Sturmian bounds for He₂H₁₀¹³⁺ as a bicapped pentagonal antiprism

Nuclei 1–5 (charge 1) are at height z = 0.6, 1.275 from the z axis, at azimuths 0°, 72°, …, 288°; nuclei 6–10 (charge 1) are at height z = −0.6, 1.275 from the z axis, at azimuths 36°, 108°, …, 324°; nucleus 11 (charge 2) is at (0,0,2.4); nucleus 12 (charge 2) is at (0,0,−2.4). They are held fixed. An electron in ℝ³, at distances r₁, …, r₁₂ from them, has H = −½Δ − 1/r₁ − … − 1/r₁₀ − 2/r₁₁ − 2/r₁₂ in atomic units. We enclose its ground energy E.

Bounds are rounded outwards (lower ones down, upper ones up), and the ratios Mv/v up for E's lower bound and down for its upper one. Gaps and percentages of −E come from the printed bounds.

The point group D₅d makes the sites within {1–10} and {11,12} equivalent. The table gives the distances Rᵢⱼ, the potential of the other charges Zⱼ, and ⟨H⟩ (rounded up) in each nucleus's own 1s orbital. Distances, overlaps and matrices are shown rounded, but used unrounded.
site | to 1–10 | to 11,12 | Σ Zⱼ/Rᵢⱼ | 1s energy
1 | 1.44 (×2), 1.50 (×2), 2.39 (×2), 2.43 (×2), 2.82 | 2.21, 3.26 | 6.27 | −6.31
11 | 2.21 (×5), 3.26 (×5) | 4.8 | 4.22 | −6.21
Site 1 gives E ≤ −6.31, and merging all 14 units of charge gives E ≥ −98.

In the inner product of −½Δ + k²/2, k/rᵢ = Σₙ Pᵢₙ/n, where Pᵢₙ projects on the n² Sturmians of shell n about site i (hydrogen orbitals, all with exponent k). So H ≥ −k²/2 exactly when K = Σ ZᵢPᵢₙ/n is at most k (Birman–Schwinger). Past shell N, replacing 1/n by 1/(N+1) raises K and gives a lower bound on E, while replacing it by 0 gives an upper bound. As Σₙ Pᵢₙ = 1, either leaves a finite matrix.

For N = 1, K ≤ 7 + ½Σ ZᵢPᵢ₁, and that sum's nonzero eigenvalues are those of Mᵢⱼ = S(Rᵢⱼ)Zⱼ, with the overlap S(R) = (1+kR)e^(−kR). For a positive v, the top one lies between the least and greatest (Mv)ᵢ/vᵢ (Collatz–Wielandt). At k = 8.1, S(1.44) = 0.00011 and the rest are under 0.0005. With v = 1 the greatest ratio is 2.001. So K ≤ 7 + 2.001/2 ≤ 8.1, and E ≥ −32.805.
For the upper bound, K ≥ Σ ZᵢPᵢ₁. At k = 2.1, S(1.44) = 0.197, S(1.50) = 0.178, S(2.21) = 0.055, S(2.39) = 0.040, S(2.43) = 0.037, S(2.82) = 0.019, S(3.26) = 0.0084 and the rest are under 0.0005. Here are M, with its columns summed over equivalent sites, and a v:
M | 1–10 | 11,12 | v | Mv/v
1 | 1.924 | 0.126 | 1 | 2.176
11 | 0.316 | 2.001 | 2 | 2.158
So K reaches 2.158 ≥ 2.1, and E ≤ −2.205.

More shells, with k tuned, give these bounds in interval arithmetic. Only functions invariant under D₅d are needed, as the ground state is positive.
N | functions | tail 14/(N+1) | lower | upper | gap/(−E) | time
1 | 2 | 7 | −32.1 | −2.2 | 386% | 30 ms
2 | 7 | 14/3 | −18.1 | −3.5 | 188% | 30 ms
3 | 16 | 7/2 | −12.6 | −4.9 | 99% | 30 ms
4 | 30 | 14/5 | −9.70 | −6.15 | 46% | 30 ms
6 | 78 | 2 | −7.80 | −7.42 | 4.9% | 50 ms
8 | 162 | 14/9 | −7.759 | −7.720 | 0.50% | 90 ms
12 | 473 | 14/13 | −7.7498 | −7.7407 | 0.12% | 0.5 s
16 | 1040 | 14/17 | −7.7480 | −7.7445 | 0.045% | 2.4 s
20 | 1940 | 2/3 | −7.7474 | −7.7457 | 0.022% | 7.9 s
From N = 12 to 20 the gap falls like N^−3.3. The upper bound passes site 1's −6.31 by N = 6. An uncertified Ritz calculation in 570 Gaussians gives −7.7467.

A cut only misprices the weight beyond it. Here, uncertified, are the N = 20 trial state's weights ⟨Pᵢₙ⟩ in percent, the Gaussians' ⟨1/rᵢ⟩ = −∂E/∂Zᵢ, and the same derivative of the N = 2 lower bound.
site | n=1 | 2 | 3 | 4 | 5 | 6 | 7 | 8 | n>8 | ⟨1/rᵢ⟩ | at N=2
1 | 4.3 | 13.3 | 24.9 | 28.1 | 18.8 | 7.8 | 1.8 | 0.2 | 0.8 | 0.690 | 2.00
11 | 0.4 | 1.1 | 4.3 | 13.0 | 25.4 | 28.8 | 18.2 | 6.3 | 2.5 | 0.416 | 4.00
So ⟨−½Δ⟩ ≈ −7.747 + 10×0.690 + 4×0.416 ≈ 0.82. Cutting only some sites from 12 shells to 2 drops the lower bound from −7.750 to −15.06 for {1–10} (94% of −E) and −9.287 for {11,12} (20%).

Changing the charge of {11,12}, at N = 12:
charge | E
0.5 | [−6.5248, −6.5189]
1 | [−6.9295, −6.9229]
1.5 | [−7.3370, −7.3296]
2 | [−7.7498, −7.7407]
2.5 | [−8.190, −8.162]
3 | [−9.39, −8.67]
E is concave in it, with slope −2⟨1/r₁₁⟩. So the chords from 2 to 1 and 2.5 prove 0.40 ≤ ⟨1/r₁₁⟩ ≤ 0.450.